Weighted cluster bounds for the infinite-U Hubbard model on the zigzag ladder at n = 5/8

Spin-½ electrons move on an infinite one-dimensional lattice, and the operators c are projected so that no site is doubly occupied. The bonds are of two types:
  α (first neighbours): j–(j+1), with t = 1
  β (second neighbours): j–(j+2), with t = 0.5
Each site has four bonds.

  H = −Σ_bonds t T_ij,

with T_ij = Σ_σ (c†_iσ c_jσ + h.c.) and n_i = n_i↑ + n_i↓. There are n = 5/8 electrons per site, and e is the ground-state energy per site. How well do clusters of 2 to 10 sites bound e from below?

Bounds are rounded outwards (lower ones down, upper ones up), and a tiny safety margin can shift even round values. Unless stated otherwise, gaps and percentages come from the printed numbers.

Single bonds. Sharing each site's terms equally among its bonds writes H − μ Σ n_i, with μ = 2, as a sum of two-site operators h.
  α, 1 per cell: h = −T_12 − 0.5(n_1 + n_2). With N = 0 to 2 electrons the lowest levels are 0, −1.5 and −1.
  β, 1 per cell: h = −0.5 T_12 − 0.5(n_1 + n_2). The levels are 0, −1 and −1.
A cell has ⟨Σ n_i⟩ = 0.625, so e ≥ −1.5 − 1 + 2 × 0.625 = −1.2500.

Upper bounds come from trial states. Uncorrelated sites, filled at random, have energy 0. A Fermi sea with one fixed spin direction on each site (a net spin of 0.31 per site) gives e ≤ −0.5067. Matrix-product states of bond dimension 16, 40 and 100 give e ≤ −0.7244, −0.7277 and −0.7284. A gap is the distance from a lower bound to −0.7284, relative to the energy 0.7284 gained over the uncorrelated sites.

Anderson's clusters. Averaging a ground state over the lattice's symmetries keeps its energy and gives equivalent terms equal means. So if a cluster operator h has the same total coefficient, for each type of term, as one cell of H − μ Σ n_i, then e − 0.625μ = ⟨h⟩, which is at least the lowest level λ of h over all sectors of particle number and Sᶻ. Each bound has its own best μ, and a cluster's means refer to a mixture of the lowest states of h with the right density. The table gives the lower bound on e when each total is shared equally, and when the shares are optimized.
row | sites | shape | bonds | largest sector | equal weights | optimized | gap | seconds
(a) | 0 1 2 | triangle | 2α 1β | 6 | −1.0001 | −1.0001 | 37% | <0.1
(b) | 0 1 2 3 | two triangles | 3α 2β | 12 | −0.8564 | −0.8515 | 17% | <0.1
(c) | 0 1 2 3 4 | three triangles | 4α 3β | 30 | −0.8236 | −0.8001 | 9.8% | 0.1
(d) | 0 1 2 3 4 5 | four triangles | 5α 4β | 90 | −0.8091 | −0.7824 | 7.4% | 0.1
(e) | 0 1 2 3 4 5 6 | five triangles | 6α 5β | 210 | −0.7941 | −0.7686 | 5.5% | 0.3
(f) | 0 1 2 3 4 5 6 7 | six triangles | 7α 6β | 560 | −0.7891 | −0.7605 | 4.4% | 0.5
(g) | 0 1 2 3 4 5 6 7 8 | seven triangles | 8α 7β | 1680 | −0.7767 | −0.7519 | 3.2% | 1
(h) | 0 1 2 3 4 5 6 7 8 9 | eight triangles | 9α 8β | 4200 | −0.7749 | −0.7491 | 2.8% | 7
Optimized, (e) with 7 sites beats every equal-weight row.

Number the sites as listed, from 1. Row (b) has bonds α 12 23 34, β 13 24. Its optimized weights, at μ = 1.34, round to
  h = −0.67(T_12 + T_34)/2 − 0.33 T_23 − 0.5(T_13 + T_24)/2 − 0.54(n_1 + n_4)/2 − 0.8(n_2 + n_3)/2.
With 0, 1, 2, … electrons the lowest levels are about 0.00, −1.13, −1.690, −1.688, −1.34. The proved minimum gives e ≥ −1.6897 + 1.34 × 0.625 = −0.8522. A separate certificate, not shown, has less rounded coefficients, and its own minimum over all particle numbers gives −0.8515.

Row (c) has bonds α 12 23 34 45, β 13 24 35. Its optimized weights, at μ = 1.28, round to
  h = −0.28(T_12 + T_45)/2 − 0.72(T_23 + T_34)/2 − 0.38(T_13 + T_35)/2 − 0.12 T_24 − 0.24(n_1 + n_5)/2 − 0.59(n_2 + n_4)/2 − 0.45 n_3.
The levels are about 0.00, −1.03, −1.50, −1.600, −1.601, −1.28. The proved minimum gives e ≥ −1.6012 + 1.28 × 0.625 = −0.8012. A separate certificate with less rounded coefficients gives −0.8001.

Row (d) has bonds α 12 23 34 45 56, β 13 24 35 46. Its optimized weights, at μ = 0.89, round to
  h = −0.21(T_12 + T_56)/2 − 0.47(T_23 + T_45)/2 − 0.32 T_34 − 0.19(T_13 + T_46)/2 − 0.31(T_24 + T_35)/2 − 0.05(n_1 + n_6)/2 − 0.3(n_2 + n_5)/2 − 0.54(n_3 + n_4)/2.
The levels are about 0.00, −0.84, −1.25, −1.339, −1.339, −1.22, −0.89. The proved minimum gives e ≥ −1.3389 + 0.89 × 0.625 ≥ −0.7827. A separate certificate with less rounded coefficients gives −0.7824.

Row (g) has bonds α 12 23 34 45 56 67 78 89, β 13 24 35 46 57 68 79. In its certificate, at μ = 1.01, h is the sum over rows of the coefficient times the average of the operators.
operators | equal share | mean at equal shares (uncertified) | optimized coefficient, rounded
T_ij on α bonds, total −1:
  T_12, T_89 | 1/4 | 0.61 | −0.08
  T_23, T_78 | 1/4 | 0.62 | −0.19
  T_34, T_67 | 1/4 | 0.52 | −0.33
  T_45, T_56 | 1/4 | 0.58 | −0.4
T_ij on β bonds, total −0.5:
  T_13, T_79 | 2/7 | 0.49 | −0.07
  T_24, T_68 | 2/7 | 0.34 | −0.13
  T_35, T_57 | 2/7 | 0.31 | −0.19
  T_46 | 1/7 | 0.43 | −0.11
n_i, total −1.01:
  n_1, n_9 | 2/9 | 0.71 | −0.03
  n_2, n_8 | 2/9 | 0.60 | −0.13
  n_3, n_7 | 2/9 | 0.60 | −0.26
  n_4, n_6 | 2/9 | 0.60 | −0.38
  n_5 | 1/9 | 0.61 | −0.21
The levels are about 0.00, −0.64, −1.04, −1.24, −1.352, −1.383, −1.383, −1.344, −1.24, −1.01. The proved minimum gives e ≥ −1.3834 + 1.01 × 0.625 ≥ −0.7522. A separate certificate with less rounded coefficients gives −0.7519. Equal weights let ⟨T_13⟩ exceed ⟨T_35⟩ by 0.18, and the optimum brings both to about 0.37.

Reweighting (g) gains 0.0248, or 51% of its gap at equal weights. By the unrounded bounds of separate runs, reweighting only T_ij gives 20% of that gain and only n_i gives 18%.

The gap 0.0235 of (g) splits among the terms of H by the difference of their uncertified means:
term | coefficient per site | mean in the bound | in the best trial state | part of the gap
T_ij on α bonds | −1 | 0.567 | 0.559 | 0.008
T_ij on β bonds | −0.5 | 0.369 | 0.338 | 0.016

Result: −0.7491 ≤ e ≤ −0.7284, a gap of 2.8%. The lower bound comes from row (h), by a separate certificate that is not shown. The best mean-field energy found, −0.5067, is too high by 0.2217 to 0.2424.